The Hartree–Fock weight in HNS, from energy moments

HNS lies in the yz plane, with z pointing from N to S and H on the +y side. It has N–H = 1.04 Å, N–S = 1.58 Å and ∠HNS = 109°. Ĥ is the Coulomb Hamiltonian of 12 electrons (12 more are frozen) in 9 orbitals: 6a′² 7a′² 8a′² 9a′² 2a″² 10a′² of Hartree–Fock (RHF) in cc-pVDZ, and the 3 virtual combinations closest to the STO-3G space. Its rounded integrals define a finite-basis problem, not the continuum one. Energies are in mEh, with totals counted from E(RHF) = −452.482 Eh. The Fock levels are 6a′ −1221 (60% on N), 7a′ −855 (54% on S), 8a′ −630 (49% on N), 9a′ −531 (61% on N), 2a″ −464 (51% on S), 10a′ −348 (80% on S), 3a″ 95 (51% on N), 11a′ 449 (54% on S) and 12a′ 550 (52% on H). Percentages are uncertified weights of orbitals on atoms and, below, of vectors in excitations i → a of the RHF determinant (only the largest are listed).

ψ is the lowest of 1316 ¹A′ states (in Cs), with energy E₀. Bound w = |⟨Φ|ψ⟩|², for the RHF determinant Φ, from its Lanczos coefficients a_k (diagonal) and b_k, which encode its energy moments, and a sharp floor under the second level. Bounds are rounded outwards. Widths are taken from the printed bounds; other table entries, intermediate steps and diagnostics use unrounded values.

As exceptions, (V/D)², the share of the variance and the share of the slack come from the printed numbers.

The second ¹A′ level (72% 10a′² → 3a″²), rounded down, is β = 116. A verified Cholesky factorization of Ĥ − β plus a rank-one term proves that only ψ lies below it (this step needs the whole matrix, and is not timed below). So w is Φ's whole weight below 116. These are the heaviest excitations in ψ, each with the norm V and mean energy D of its part of ĤΦ, and the first-order weight (V/D)² (all uncertified):
excitation | coupling V | energy D | (V/D)² | weight in ψ
2a″² → 3a″² | 147 | 537 | 0.075 | 0.037
9a′ 2a″ → 3a″ 11a′ | 149 | 1056 | 0.020 | 0.0085
6a′ 2a″ → 3a″ 11a′ | 123 | 1669 | 0.0054 | 0.0036
8a′² → 12a′² | 92 | 1801 | 0.0026 | 0.0027
8a′ 2a″ → 3a″ 11a′ | 76 | 1104 | 0.0047 | 0.0019

Their V² make up 45% of the variance, b₁² = 405.11². With a₁ = 0, Cantelli's inequality gives w ≥ 116²/(116² + 405.11²) ≈ 0.075. Next, a₂ = 1780.08, so the Ritz values are 890.04 ∓ √(890.04² + 405.11²) = −87.86 and 1867.94. As E₀ is below the first, averaging (Ĥ − 1867.94)² in Φ gives w ≤ (405.11² + 1867.94²)/1955.80² ≈ 0.956 (Gauss). For the other side, the pivots of the Lanczos matrix minus β start from d₁ = −116, with d₂ = 1780.08 − 116 + 405.11²/116 = 3078.9. Closing the chain with a* = β + b₂²/d₂ = 116 + 781.40²/3078.9 = 314.3 makes β an eigenvalue, with the levels −203.8, 116 and 2182.2 (Gauss–Radau) and the lowest eigenvector (1, −0.5030, 0.7587). No spectrum with these moments has less weight below β (Chebyshev–Markov–Stieltjes), so w ≥ 1/(1 + 0.5030² + 0.7587²) ≈ 0.546.

Repeating this for 10 steps (6 ms to find a_k and b_k), the lowest levels also enclose E₀ (Lehmann, Ritz). The last column uses the uncertified w = 0.91748:
k | a_k | b_k | d_k | a* | E₀ ≥ | E₀ ≤ | w ≥ | w ≤ | width/(1 − w)
1 | 0 | 405 | −116 | −1299 | −1414.9 | 0 | 0.075 | 1 | 11
2 | 1780 | 781 | 3079 | 314 | −203.8 | −87.8 | 0.546 | 0.956 | 5.0
3 | 2460 | 1231 | 2146 | 822 | −127.1 | −99.9 | 0.792 | 0.938 | 1.8
4 | 2654 | 1310 | 1833 | 1053 | −112.7 | −103.8 | 0.869 | 0.929 | 0.73
5 | 2845 | 1393 | 1793 | 1198 | −108.6 | −105.2 | 0.896 | 0.923 | 0.33
6 | 2963 | 1303 | 1765 | 1078 | −107.1 | −105.8 | 0.908 | 0.920 | 0.15
7 | 3442 | 1718 | 2364 | 1365 | −106.53 | −106.06 | 0.9136 | 0.9185 | 0.059
8 | 4068 | 1860 | 2703 | 1397 | −106.30 | −106.12 | 0.9160 | 0.9181 | 0.025
9 | 3632 | 1580 | 2236 | 1233 | −106.215 | −106.151 | 0.91705 | 0.91785 | 0.0097
10 | 2858 | 1614 | 1625 | 1720 | −106.193 | −106.163 | 0.91732 | 0.91773 | 0.0050

At k = 3, 86% of the slack is in the lower bound, whose spectrum puts 0.16 at 116. The true second level has 0.00094, and the heaviest excited levels have 0.013 at 422 (61% 2a″² → 3a″²), 0.0047 at 434 (44% 10a′ → 12a′) and 0.0029 at 473 (38% 9a′ → 11a′), uncertified. Lowering β to 5 or −62 would leave w ≥ 0.546 or 0.133. Knowing E₀ = −106.18 would give Eckart's w ≥ 116/222.18 ≈ 0.522, and Gordon's w ≤ 1/(1 + (106.18/405.11)²) ≈ 0.936, and then [0.860, 0.925] at k = 2, [0.900, 0.921] at k = 3 and [0.9112, 0.9184] at k = 4.

Varying N–S, with new orbitals each time:
N–S | b₁ | a₂ | b₂ | β | w ≥ (Cantelli) | w at k = 2 | w later | heaviest excitation
1.40 Å | 390 | 1985 | 819 | 167 | 0.154 | [0.667, 0.966] | [0.9371, 0.9422] at k = 6 | 2.3% 2a″² → 3a″²
1.58 Å | 405 | 1780 | 781 | 116 | 0.075 | [0.546, 0.956] | [0.9136, 0.9185] at k = 7 | 3.7% 2a″² → 3a″²
1.80 Å | 418 | 1582 | 779 | 63 | 0.022 | [0.380, 0.943] | [0.8676, 0.8719] at k = 9 | 5.8% 2a″² → 3a″²
2.10 Å | 365 | 1428 | 790 | 6 | 0.0002 | [0.162, 0.946] | [0.5719, 0.5751] at k = 12 | 16% 2a″ → 3a″
2.50 Å | 277 | 1459 | 612 | −67 | none | [0, 0.968] | [0.0766, 0.0799] at k = 17 | 58% 9a′ 2a″ → 3a″ 11a′

So w falls at each step from 1.40 Å to 2.50 Å.